The best order of 7 unequal ions in a linear harmonic trap

7 classical particles move on the x axis: 2 of kind A (charge q = 1, trap energy 0.5x²), 3 of kind B (charge q = 2, trap energy x²) and 2 of kind C (charge q = 6, trap energy 3x²). A pair at distance r adds qq′/r. Find the order in the ground state, and enclose its energy E₀.

Bounds, including the cost of other orders, are rounded outwards (lower ones down, upper ones up), and the closest rival's energy down and its slack up. Percentages come from the printed bounds.

Clusters first. Write each trap energy as kx²/2. The k total 20, so Lagrange's identity bounds the trap energy below by Σ_pairs kk′r²/40, and each pair can be minimized alone.
pair | number | energy | best r | minimum
AA | 1 | (1/40)r² + 1/r | 2.714 | 0.5526
AB | 6 | (1/20)r² + 2/r | 2.714 | 1.1052
AC | 4 | (3/20)r² + 6/r | 2.714 | 3.3156
BB | 3 | (1/10)r² + 4/r | 2.714 | 2.2104
BC | 6 | (3/10)r² + 12/r | 2.714 | 6.6313
CC | 1 | (9/10)r² + 36/r | 2.714 | 19.8938
So E₀ ≥ 86.75. The sum of a triple's three such pair energies has the minimum (certified as below) ABA 3.012 (×3), ACA 7.500 (×2), ABB 4.857 (×6), ACB 11.645 (×12), ACC 27.987 (×2), BBB 7.399 (×1), BCB 16.586 (×6), BCC 35.914 (×3). Each pair lies in 5 triples, and dividing the total by 5 gives E₀ ≥ 92.70. The 35 clusters of 4, divided by 10, give 98.19. The 21 clusters of 5, divided by 10, give 102.79.

In a fixed order each pair energy is convex in x′ − x, so it lies above its tangent at trial positions, a constant force qq′/r². The particles then decouple. With G the net force on one from the others, minimizing kx²/2 − Gx gives E ≥ E_trial − Σ (kx − G)²/(2k) for that whole order. Take ABBCCBA at −3.72, −2.78, −1.83, −0.54, 1.21, 2.64, 3.62. For each later particle, a row gives the distance, the pair energy and the force on that particle.
A₁ | 0.94, 2.1277, 2.263 | 1.89, 1.0582, 0.56 | 3.18, 1.8868, 0.593 | 4.93, 1.217, 0.247 | 6.36, 0.3145, 0.049 | 7.34, 0.1362, 0.019
B₂ | 0.95, 4.2105, 4.432 | 2.24, 5.3571, 2.392 | 3.99, 3.0075, 0.754 | 5.42, 0.738, 0.136 | 6.4, 0.3125, 0.049
B₃ | 1.29, 9.3023, 7.211 | 3.04, 3.9474, 1.298 | 4.47, 0.8949, 0.2 | 5.45, 0.367, 0.067
C₄ | 1.75, 20.5714, 11.755 | 3.18, 3.7736, 1.187 | 4.16, 1.4423, 0.347
C₅ | 1.43, 8.3916, 5.868 | 2.41, 2.4896, 1.033
B₆ | 0.98, 2.0408, 2.082
particle | G | kx | slack
A₁ | −3.731 | −3.72 | 6.05×10⁻⁵
B₂ | −5.5 | −5.56 | 0.000900
B₃ | −3.784 | −3.66 | 0.00384
C₄ | −3.093 | −3.24 | 0.00180
C₅ | 7.153 | 7.26 | 0.000954
B₆ | 5.358 | 5.28 | 0.00152
A₇ | 3.597 | 3.62 | 0.000265
The rows' pair energies sum to 6.7404 + 13.6256 + 14.5116 + 25.7873 + 10.8812 + 2.0408, and the trap adds 36.7854. The minimum for ABBCCBA is therefore in [110.3629, 110.3724].

trial for ABBCCBA | lower | upper | gap/E₀
equal spacing 1.2 from −3.8, matched to the equilibrium | 68 | 116 | 43%
equilibrium rounded to 0.1 | 109.93 | 110.43 | 0.45%
equilibrium rounded to 0.01 | 110.3629 | 110.3724 | 0.0086%
equilibrium rounded to 0.001 | 110.371629 | 110.371667 | 3.4×10⁻⁵%
Measured from the final upper bound, the cluster bounds leave 21%, 16%, 11% and 6.9%.

The closest rival, AABCCBB, taken at −3.75, −3.01, −2.2, −0.86, 0.88, 2.24, 3.29, has the unbalanced forces −0.003, −0.03, −0.003, 0.023, −0.002, −0.04, 0.034, so it can't go below its energy less its slack, 110.4626 − 0.0012 = 110.4614. Certifying all 108 orders (up to reflection) at their equilibria, in interval arithmetic, took 0.2 s. The table has the lowest 14 and the highest two.
rank | order | spacings | E, at least
1 | ABBCCBA | 0.94, 0.95, 1.30, 1.75, 1.44, 0.97 | 110.371662
2 | AABCCBB | 0.74, 0.81, 1.34, 1.74, 1.36, 1.05 | 110.4625
3 | ABACCBB | 0.94, 0.78, 1.13, 1.74, 1.36, 1.05 | 110.571
4 | ABBCCAB | 0.94, 0.94, 1.30, 1.74, 1.20, 0.87 | 110.631
5 | ABCCBAB | 0.97, 1.44, 1.74, 1.29, 0.75, 0.82 | 110.713
6 | ABCBCBA | 0.97, 1.42, 1.25, 1.25, 1.42, 0.97 | 110.720
7 | ABCCABB | 0.97, 1.43, 1.74, 1.08, 0.73, 1.02 | 110.777
8 | ABCACBB | 0.97, 1.42, 1.08, 1.07, 1.35, 1.05 | 110.816
9 | BAACCBB | 0.82, 0.59, 1.11, 1.73, 1.36, 1.05 | 110.929
10 | AACCBBB | 0.78, 1.29, 1.76, 1.26, 0.89, 1.02 | 110.960
11 | BABCCAB | 0.82, 0.75, 1.29, 1.74, 1.20, 0.87 | 110.973
12 | ABCBCAB | 0.97, 1.42, 1.25, 1.25, 1.19, 0.87 | 110.984
13 | BACCABB | 0.87, 1.20, 1.74, 1.08, 0.73, 1.02 | 111.037
14 | AACBCBB | 0.78, 1.28, 1.26, 1.24, 1.35, 1.05 | 111.043
107 | CBABABC | 1.24, 0.61, 0.59, 0.59, 0.61, 1.24 | 117.30
108 | CBAABBC | 1.23, 0.60, 0.46, 0.58, 0.77, 1.25 | 117.38
The first equilibrium's energy is at most 110.371663. So 110.371662 ≤ E₀ ≤ 110.371663, and the ground state is ABBCCBA. Any inequivalent order costs at least 0.090 more, about 0.082% of E₀.